Bounds from concavity in the t–J model on the Bernal bilayer of honeycomb lattices at n = 5/8

Spin-½ electrons move on an infinite two-dimensional lattice with sites A, B, C and D in each cell, and the operators c are projected so that no site is doubly occupied. Each cell's bonds, with the far end's cell offset in brackets, are of two types:
  α (in the layers): A–B, C–D, B–A(1,0), D–C(1,0), B–A(0,1), D–C(0,1), with t = 1, J = 2
  β (between the layers): B–C, with t = 0.25, J = 0.12
Coordination numbers are 3 for A and D, and 4 for B and C.

  H = Σ_bonds [−t T_ij + J(S_i·S_j − (1/4) n_i n_j)],

with T_ij = Σ_σ (c†_iσ c_jσ + h.c.), n_i = n_i↑ + n_i↓ and S_i the spin at i. There are n = 5/8 electrons per site, or 5/2 per cell, and e is the ground-state energy per site. Let x = 0.25 be the hopping on the β bonds. What do energy bounds at other values of x prove about w = ⟨∂H/∂x⟩ per site, in any ground state at x = 0.25?

Bounds on e and w are rounded outwards (lower ones down, upper ones up), and a tiny safety margin can shift even round values. Gaps come from the printed numbers.

Here w = −0.25⟨T_ij on β bonds⟩, averaged over equivalent terms. The ground state at x = 0.25 is a trial state at any other x, so e(x) ≤ e(0.25) + (x − 0.25)w. A lower bound at a larger x therefore limits w from below, and one at a smaller x from above.

Lower bounds come from Anderson's argument. In a symmetry-averaged state equivalent terms have equal means, so one cell of H − μ Σ n_i has the same mean as any cluster operator h with the same total coefficient for each type of term. That mean is at least the lowest level of h over all particle numbers. The equivalent sites are A ~ D and B ~ C. The coefficients are optimized on the sites A00 B00 C00 A01 A10, and then on B01 D01 B10 D10 A11 B11 C11 D11 A12 A21, there with T_ij and S_i·S_j allowed on further pairs, in 27 s a point. Sites are named by position, so B10 is site B of cell (1,0). Upper bounds are from mean-field states or strips in matrix-product states of bond dimension up to 64. The gap between the two is given relative to the energy that the upper bound gains over uncorrelated sites, filled at random.

At x = 0.25, with sites numbered from 1 as listed, the coefficients on five sites, at μ = −0.89, round to
  h = −6(T_12 + T_24 + T_25)/3 − 0.25 T_23 + 12(S_1·S_2 + S_2·S_4 + S_2·S_5)/3 + 0.12 S_2·S_3 − 3(n_1 n_2 + n_2 n_4 + n_2 n_5)/3 − 0.03 n_2 n_3 + 1.78(n_1 + n_4 + n_5)/3 + 1.77 n_2 + 0.01 n_3.
With 0, 1, 2, … electrons the lowest levels are about 0.00, −2.34, −4.480, −4.481, −4.464, −4.485. The proved minimum gives e ≥ [−4.4855 − 0.89 × 2.5]/4 ≥ −1.678. A separate certificate, not shown, has less rounded coefficients, and its own minimum over all particle numbers gives −1.677.

At x = 0.5, the coefficients on five sites, at μ = −0.88, round to
  h = −6(T_12 + T_24 + T_25)/3 − 0.5 T_23 + 12(S_1·S_2 + S_2·S_4 + S_2·S_5)/3 + 0.12 S_2·S_3 − 3(n_1 n_2 + n_2 n_4 + n_2 n_5)/3 − 0.03 n_2 n_3 + 1.76(n_1 + n_4 + n_5)/3 + 1.78 n_2 − 0.02 n_3.
The levels are about 0.00, −2.38, −4.522, −4.525, −4.514, −4.525. The proved minimum gives e ≥ [−4.5255 − 0.88 × 2.5]/4 ≥ −1.682.

The table's other lower bounds, including all those on 10 sites, come from separate certificates that are not shown. Unless stated otherwise, what follows uses the better lower bound in each row.
x | lower bound, 5 sites | lower bound, 10 sites | upper bound | uncorrelated sites | gap
0 | −1.676 | −1.482 | – | – | –
0.0625 | −1.676 | −1.482 | – | – | –
0.125 | −1.676 | −1.483 | −1.172 | −0.296 | 36%
0.1875 | −1.677 | −1.485 | – | – | –
0.25 | −1.677 | −1.486 | −1.175 | −0.296 | 35%
0.375 | −1.679 | −1.491 | – | – | –
0.5 | −1.682 | −1.498 | −1.186 | −0.296 | 35%
0.75 | −1.689 | −1.516 | – | – | –
1 | −1.701 | −1.539 | – | – | –

The chords from x = 0.25 are:
  to 0: w ≤ (−1.175 + 1.482)/0.25 ≤ 1.228
  to 0.0625: w ≤ (−1.175 + 1.482)/0.1875 ≤ 1.638
  to 0.125: w ≤ (−1.175 + 1.483)/0.125 ≤ 2.464
  to 0.1875: w ≤ (−1.175 + 1.485)/0.0625 ≤ 4.960
  to 0.375: w ≥ (−1.491 + 1.175)/0.125 ≥ −2.528
  to 0.5: w ≥ (−1.498 + 1.175)/0.25 ≥ −1.292
  to 0.75: w ≥ (−1.516 + 1.175)/0.5 ≥ −0.682
  to 1: w ≥ (−1.539 + 1.175)/0.75 ≥ −0.486
So −0.486 ≤ w ≤ 1.228, from x = 1 and 0. The trial state has −0.027 (uncertified). With five sites the range is −0.702 to 2.004. The short chord to 0.375 is not the best, and over so small a step the gap 0.311 amounts to 2.5 in w.

At x = 0.125 the best chords go to 1 and 0: w ≥ (−1.539 + 1.172)/0.875 ≥ −0.420 and w ≤ (−1.172 + 1.482)/0.125 ≤ 2.480, against −0.013 in the trial state.
At x = 0.5 the best chords go to 1 and 0: w ≥ (−1.539 + 1.186)/0.5 ≥ −0.706 and w ≤ (−1.186 + 1.482)/0.5 ≤ 0.592, against −0.055 in the trial state.
These two ranges overlap, so they do not prove that w changes at all. Concavity also fills in the table: e(0.3125) is at least the average of −1.486 and −1.491, so at least −1.489, and at most −1.175 + 0.0625 × (1.228) ≤ −1.098.